Two qubits with antisymmetric exchange, and two modes with transverse coupling

With Pauli matrices X, Y, Z and untruncated oscillators a and b, in units of a's quantum,
H = X₁Z₂ − Z₁X₂ + a†a + 0.5b†b + 0.3(X₁ + X₂)(a + a†) + 0.5X₁(b + b†).
Bound the ground energy E from below, by sums of squares and by constraints on the ground state's moments.

Bounds are rounded outwards (lower ones down, upper ones up). Gaps and percentages come from the printed numbers, unless stated otherwise.

H is real and commutes with Y₁Y₂(−1)^(a†a + b†b). A Ritz state with up to 10 quanta gives E ≤ −2.19842888, which is S ≈ 0.198 below the uncoupled level at −2.000. Dropping the squares A†A with A = 0.3(X₁ + X₂) + a and 0.5A†A with A = X₁ + b leaves −0.68 − 0.18X₁X₂ + X₁Z₂ − Z₁X₂, so E ≥ −2.6881, a gap of 2.5 S.

Any other squares A†A may be dropped too, if what remains acts on the qubits alone. Letting A combine a, a†, b, b† and qubit operators of the same symmetry gives −2.2261, closing 94% of that gap. Further terms in A, the best pair first, with the runners-up in brackets:
Z₁X₂b and Z₁X₂b†: −2.2048, 99% closed (in their place, the pair with Y₁Y₂b would reach about −2.2081 and that with Z₁X₂a −2.2187).

Pruned and rounded, such a certificate is H = R + Σ Qᵢⱼvᵢ†vⱼ, with Q positive semidefinite and given by its lower triangle:
v = (X₁, X₂, iX₁Y₂, iY₁X₂, a, a†, b, b†),
Q = [0.693; 0, 0.528; 0.008, −0.5, 0.485; 0.5, −0.005, 0, 0.392; 0.214, 0.203, −0.099, 0.079, 0.96; 0.086, 0.097, −0.099, 0.079, 0, 0.04; 0.318, 0.002, −0.007, 0.168, −0.043, 0.014, 0.407; 0.182, −0.002, −0.007, 0.168, −0.014, 0.043, 0, 0.093].
Expanding reproduces H's terms with oscillators, for example:
X₁a: 0.214 + 0.086 = 0.3
X₂a: 0.203 + 0.097 = 0.3
X₁b: 0.318 + 0.182 = 0.5
a†a: 0.96 + 0.04 = 1
b†b: 0.407 + 0.093 = 0.5
X₂b: 0.002 − 0.002 = 0
iX₁Y₂a: 0.099 − 0.099 = 0
iY₁X₂a: −0.079 + 0.079 = 0
iX₁Y₂b: 0.007 − 0.007 = 0
iY₁X₂b: −0.168 + 0.168 = 0
What remains is R = −2.231, so E ≥ −2.231. This short version closes 93% of the first gap.

Allowing every A that is linear in the oscillators is the same as minimizing ⟨H⟩ over moments of degree 2 with all ⟨A†A⟩ ≥ 0, and gives −2.2025. An eigenstate also has ⟨[H, O]⟩ = 0, which that optimum violates. Of the most violated cases, these four gain most, with shares from unrounded bounds:
[H, X₁X₂b²] = −X₂b − 2i(Y₁b² − Y₂b²) − X₁X₂b² has the mean 0.096. Imposed alone, it closes 28% of what is left.
[H, Z₂b] = −0.5X₁Z₂ − 0.5Z₂b + 2iZ₁Y₂b − 0.6i(Y₂ab + Y₂a†b) has the mean −0.026. Imposed alone, it closes 11% of what is left.
[H, X₁b] = −0.5 − 0.5X₁b − 2iY₁X₂b has the mean 0.020. Imposed alone, it closes 7.0% of what is left.
[H, Z₁b] = −0.5iY₁ − 0.5Z₁b − 2iY₁Z₂b − 0.6i(Y₁ab + Y₁a†b) − i(Y₁b² + Y₁b†b) has the mean 0.025. Imposed alone, it closes 6.4% of what is left.
A ground state has ⟨O†[H, O]⟩ ≥ 0 as well, since O cannot lower its energy. The cases that limit the fourth moments are
O = a²: ⟨0.6(X₁a†²a + X₂a†²a) + 2a†²a²⟩ ≤ 0.
O = ab: ⟨0.5X₁a†b†a + 0.3(X₁a†b†b + X₂a†b†b) + 1.5a†b†ab⟩ ≤ 0.
O = b²: ⟨X₁b†²b + b†²b²⟩ ≤ 0.

In the table O runs over the products whose commutator fits the degree, and ⟨Oᵢ†[H, Oⱼ]⟩ is a positive matrix.
constraints | moments | lower bound | gap/S | time
degree 2: squares | 65 | −2.2025 | 0.021 | 10 ms
and [H, O] | 65 | −2.19918 | 0.0038 | 10 ms
and O†[H, O] | 65 | −2.19916 | 0.0037 | 60 ms
degree 4: squares alone | 291 | −2.2025 | 0.021 | 0.3 s
and O†[H, O] for O = a², ab, b² | 291 | −2.19857 | 7.1e-4 | 0.2 s
and [H, O] | 291 | −2.198469 | 2.0e-4 | 0.3 s
and O†[H, O] | 291 | −2.19842889 | 5.1e-8 | 1 s
Squares of degree 4 alone gain nothing, as their quartic terms cannot cancel. The solver's residuals are bounded with the ground state's ‖aᵏψ‖ ≤ 0.6ᵏ and ‖bᵏψ‖ ≤ 1, which follow from taking those powers for O. Maximizing ⟨H⟩ under the last row's constraints gives E ≤ −2.1984288 with no trial state.

With ⟨H⟩ held below the Ritz bound, the sixth row encloses these moments of the equal mixture of ground states:
moment | first row's optimum (uncertified) | proved
⟨X₁Z₂⟩ | −0.974 | [−0.9736, −0.9735]
⟨Z₁X₂⟩ | 0.834 | [0.8465, 0.8469]
⟨X₁a⟩ | −0.166 | [−0.1593, −0.1590]
⟨X₂a⟩ | −0.125 | [−0.1262, −0.1260]
⟨X₁b⟩ | −0.370 | [−0.3379, −0.3374]
⟨a²⟩ | 0.087 | [0.0855, 0.0857]
⟨a†a⟩ | 0.049 | [0.0459, 0.0461]
⟨b†b⟩ | 0.205 | [0.1691, 0.1696]